Six pairs in 10 levels of a triaxial oscillator, with a coupling of finite range in energy

A grain has 10 twofold levels at ε₁, …, ε₁₀ = 0, 1.6, 3.6, 4.1, 4.5, 6.1, 6.5, 8.1, 8.6, 9. With b_i† creating a pair in level i and n_i = b_i†b_i = 0 or 1, H = Σ 2ε_i n_i − Σ G_ij b_i†b_j, where G_ij = 0.6 for |i − j| ≤ 3 and 0 beyond. Bound the lowest energy E of 12 electrons that are all paired (210 states).

Bounds are rounded outwards (lower ones down, upper ones up). Gaps come from the printed numbers.

The best single filling of six levels gives E ≤ 39.8 − 3.6 = 36.2. Second-order perturbation theory lowers that by 0.6²/0.8 + 0.6²/4 + 0.6²/4 + 0.6²/4.8 + … (6 terms) ≈ 0.827, to 35.373, which the bounds below show to be over E. ⟨H⟩ is linear in the positive matrix P_ij = ⟨b_i†b_j⟩ of trace 6, and a single pair's energies are ≥ −0.86, 2.49, 6.11, 7.67, 8.67, …, so E ≥ 6·(−0.86) = −5.16. Yang's cap of 6·5/10 = 3 on P's eigenvalues gives E ≥ 3·(−0.86) + 3·2.49 ≥ 4.89.

Projected BCS gives E ≤ 35.057 and diagonalization gives E ≤ 35.029, a gain of 1.171 on the single filling, and gaps are shares of that. Minimizing ⟨H⟩ under more and more conditions that every state obeys (⪰ 0 marks a Gram matrix) gives lower bounds:
(1) P ⪰ 0, ⟨n_i⟩ ≤ 1 and Σ⟨n_i⟩ = 6 (55 moments, 20 ms): E ≥ 20.312, gap 1257%. This optimum has |P(1,2)| = 1.00, above √((1 − ⟨n₁⟩)(1 − ⟨n₂⟩)) = √((1 − 1.00)(1 − 1.00)), which (2) forbids.
(2) Holes, ⟨b_i b_j†⟩ ⪰ 0 (55 moments, 30 ms): E ≥ 34.738, gap 25%.
(3) Positive density matrices for all 45 sets of two levels (100 moments, 0.1 s): E ≥ 34.738, no gain to these digits.
(4) ⟨n_i n_j⟩ ⪰ 0 and Σ_j ⟨n_i n_j⟩ = 6⟨n_i⟩ (100 moments, 0.2 s): E ≥ 34.995, gap 2.9%.
(5) The 20 matrices ⟨m b_i†b_j + (1 − m) b_j b_i†⟩ ⪰ 0, with m = n_k or 1 − n_k and i, j ≠ k (100 moments, 0.2 s): E ≥ 34.995, no gain to these digits.
(6) Both halves of (5) separately, with Σ_(k≠i,j) ⟨n_k b_i†b_j⟩ = 5 P_ij for i ≠ j (460 moments, 0.4 s): E ≥ 35.010, gap 1.6%.
At (5), dropping (2) gives 34.992, (3) gives 34.805 and (4) gives 34.956.

Some of the moments at some of these optima (uncertified), beside the trial states':
optimum | (1) | (2) | (4) | (6) | projected BCS | diagonalization
⟨n₁⟩ | 1.00 | 1.00 | 1.00 | 1.00 | 1.00 | 1.00
⟨n₃⟩ | 1.00 | 0.98 | 0.99 | 0.99 | 0.99 | 0.99
⟨n₄⟩ | 1.00 | 0.93 | 0.96 | 0.96 | 0.96 | 0.96
⟨n₅⟩ | 1.00 | 0.87 | 0.93 | 0.93 | 0.93 | 0.93
⟨n₆⟩ | 0.66 | 0.56 | 0.62 | 0.63 | 0.63 | 0.62
⟨n₇⟩ | 0.28 | 0.44 | 0.39 | 0.38 | 0.38 | 0.38
⟨n₈⟩ | 0.05 | 0.14 | 0.07 | 0.07 | 0.07 | 0.07
⟨n₉⟩ | 0.02 | 0.07 | 0.04 | 0.04 | 0.03 | 0.03
⟨n₁₀⟩ | 0.004 | 0.02 | 0.01 | 0.01 | 0.01 | 0.01
P(6,1) | 0.81 | 0.01 | 0.01 | 0.01 | 0.01 | 0.01
P(6,5) | 0.81 | 0.24 | 0.15 | 0.14 | 0.15 | 0.15
P(6,7) | 0.43 | 0.49 | 0.40 | 0.40 | 0.40 | 0.40
P(6,8) | 0.18 | 0.27 | 0.19 | 0.18 | 0.18 | 0.18
P(6,10) | 0.05 | 0.11 | 0.07 | 0.07 | 0.07 | 0.07
P's top eigenvalue | 6.00 | 1.67 | 1.38 | 1.38 | 1.37 | 1.36

So E is 35.010 to 35.029, with the lower bound from step (6), whose own certificate isn't printed. Other sectors are bounded by separate runs of step (6) and of the trial states. With levels 6 and 7 blocked by single electrons (energy 6.1 + 6.5) and five pairs in the rest, the total is 37.148 to 37.149. Breaking that pair changes the energy by 2.119 to 2.139, against 0.4 without interaction. With levels 5 and 7 blocked by single electrons (energy 4.5 + 6.5) and five pairs in the rest, the total is 38.611 to 38.612. Breaking that pair changes the energy by 3.582 to 3.602, against 2 without interaction.